The ground-state spin of Mn₁₀ as a 10-site fragment of the triangular lattice

Sites 1, 2, 3, 8, 9, 10 are Mn²⁺ (s = 5/2); sites 4, 5, 6, 7 are Mn³⁺ (s = 2). H = Σ J Sᵢ·Sⱼ over 13 bonds (model values, cm⁻¹):
J = 20 on 4–5, 6–7
J = −4 on 5–6
J = −2 on 3–4, 3–5, 6–8, 7–8
J = 1 on 1–2, 1–3, 2–3, 8–9, 8–10, 9–10
Without diagonalizing, which total spin from 0 to 23 has the least energy E(S)? M is the total Sᶻ.

Bounds are rounded outwards (lower ones down, upper ones up). Differences and the percentage come from the printed bounds.

Lieb–Mattis fails on the loop 1–2–3–1, with its 3 antiferromagnetic bonds. A best collinear state turns 2, 5, 6, 8 down and frustrates 1–3, 3–5, 7–8, 9–10, for an energy −253.5 + 2×32.5 = −188.5 and |M| = 5. Others tie with it at |M| = 0.

S(A) sums the spins on the sites A, and a ⊗ b → c gives the sizes of two spins and of their sum. In a coupled state Sᵢ acts as gᵢS(A) (projection theorem), with g = 1 at first. Joining A to B adds the energy K times the product S(A)·S(B), where K = Σ J gᵢgⱼ over the bonds between them:
  S₄ with S₅, 2 ⊗ 2 → 0: product (0 − 6 − 6)/2 = −6, K = 20, energy −120.
  S₆ with S₇, 2 ⊗ 2 → 0: product (0 − 6 − 6)/2 = −6, K = 20, energy −120.
  S₈ with S₉, 5/2 ⊗ 5/2 → 3: product (12 − 8.75 − 8.75)/2 = −2.75, K = 1, energy −2.75; g scales by 1/2 and 1/2.
  S(8,9) with S₁₀, 3 ⊗ 5/2 → 1/2: product (0.75 − 12 − 8.75)/2 = −10, K = 2×1×(1/2) = 1, energy −10; g scales by (12 − 10)/0.75 = 8/3 and −5/3.
  S₁ with S₃, 5/2 ⊗ 5/2 → 3: product (12 − 8.75 − 8.75)/2 = −2.75, K = 1, energy −2.75; g scales by 1/2 and 1/2.
  S₂ with S(8,9,10), 5/2 ⊗ 1/2 → 3: product (12 − 8.75 − 0.75)/2 = 1.25, K = 0, energy 0; g scales by (8.75 + 1.25)/12 = 5/6 and 1/6.
  S(1,3) with S(2,8,9,10), 3 ⊗ 3 → 0: product (0 − 12 − 12)/2 = −12, K = 2×1×(1/2)×(5/6) = 5/6, energy −10.
So min E ≤ −2×120 − 2×2.75 − 2×10 = −265.5, with S = 0. A matrix-product state certifies E(0) ≤ −269.87. Any sector with a lower bound above that is out.

Split H − 7.5M into solvable pieces, whose minima add up to a lower bound. M′ is a piece's own M:
  −2 S₃·S₄ is least at 5/2 ⊗ 2 → 9/2: 2×(−5) = −10; likewise S₇·S₈
  −2 S₃·S₅ is least at 5/2 ⊗ 2 → 9/2: 2×(−5) = −10; likewise S₆·S₈
  20 S₄·S₅ − 7.5M′ is least at 2 ⊗ 2 → 0: 20×(−6) − 7.5×0 = −120; likewise S₆·S₇
  −4 S₅·S₆ is least at 2 ⊗ 2 → 4: 4×(−4) = −16
  0.5 S(1,2,3)² − 7.5M′ is least at spin 13/2: 0.5×48.75 − 7.5×(13/2) = −24.375; likewise S(8,9,10)²
The pieces' fields total 7.5 on every site. Subtract the squares' s(s+1) terms, 26.25. The sum is −2×10 − 2×10 − 2×120 − 16 − 2×24.375 − 26.25 = −371, so at M = S, E(S) ≥ −371 + 7.5S. That reaches −269.87 at S ≈ 13.48, and excludes S ≥ 14.

A moment bound minimizes ⟨H⟩ requiring only ⟨O†O⟩ ≥ 0 for spin polynomials O of a given degree (at degree 3, scalars and vectors on connected sites), and that S² acts as S(S+1) in the moments used. Optimality adds two facts about a sector's lowest state: ⟨[H, Sᵢ·Sⱼ×Sₖ]⟩ = 0, and ⟨[O, [H, O]]⟩ ≥ 0 for O = Σ c Sᵢ·Sⱼ. Certified bounds on E(S) (costs are for S = 0), with a dash where one wasn't run:
S | multiplets | degree 1 (17 moments, <0.1 s) ≥ | degree 2 (290, 0.2 s) ≥ | + optimality (290, 0.3 s) ≥ | + degree 3 (815, 1 s) ≥ | trial ≤
0 | 41,200 | −292.00 | −271.47 | −271.31 | −270.62 | −269.87
1 | 119,340 | −291.84 | −270.83 | −270.63 | −269.90 | −269.84
2 | 185,400 | −291.18 | −269.63 | – | – | –
3 | 233,500 | −290.04 | −267.93 | – | – | –
4 | 260,520 | −288.42 | −265.74 | – | – | –
5 | 266,360 | −286.32 | −263.05 | – | – | –
6 | 253,626 | −283.75 | −259.87 | – | – | –
7 | 226,854 | −280.70 | −256.20 | – | – | –
8 | 191,495 | −277.17 | −252.05 | – | – | –
9 | 152,915 | −273.17 | −247.43 | – | – | –
10 | 115,605 | −268.69 | – | – | – | –
11 | 82,713 | −263.73 | – | – | – | –
12 | 55,926 | −258.30 | – | – | – | –
13 | 35,646 | −252.39 | – | – | – | –
The spins not listed are already excluded.

Degree 1 removes S = 10 to 13; degree 2 removes S = 2 to 9; optimality removes none; degree 3 removes none. E(0) is enclosed to 0.75 cm⁻¹ (0.28% of 269.87). The bounds don't decide between S = 0 and 1. The trial energy for S = 1 is 0.03 cm⁻¹ above that for 0, and E(1) is enclosed to 0.06.

Uncertified, symmetrized ⟨Sᵢ·Sⱼ⟩ at S = 0 in the last relaxation (trial state in brackets), for one bond of each symmetry class: −4.38 (−5.75) on 1–2, −4.37 (−3.50) on 1–3, 0.06 (0.08) on 3–4, −0.002 (−0.01) on 3–5, −5.91 (−5.90) on 4–5, 1.97 (1.98) on 5–6.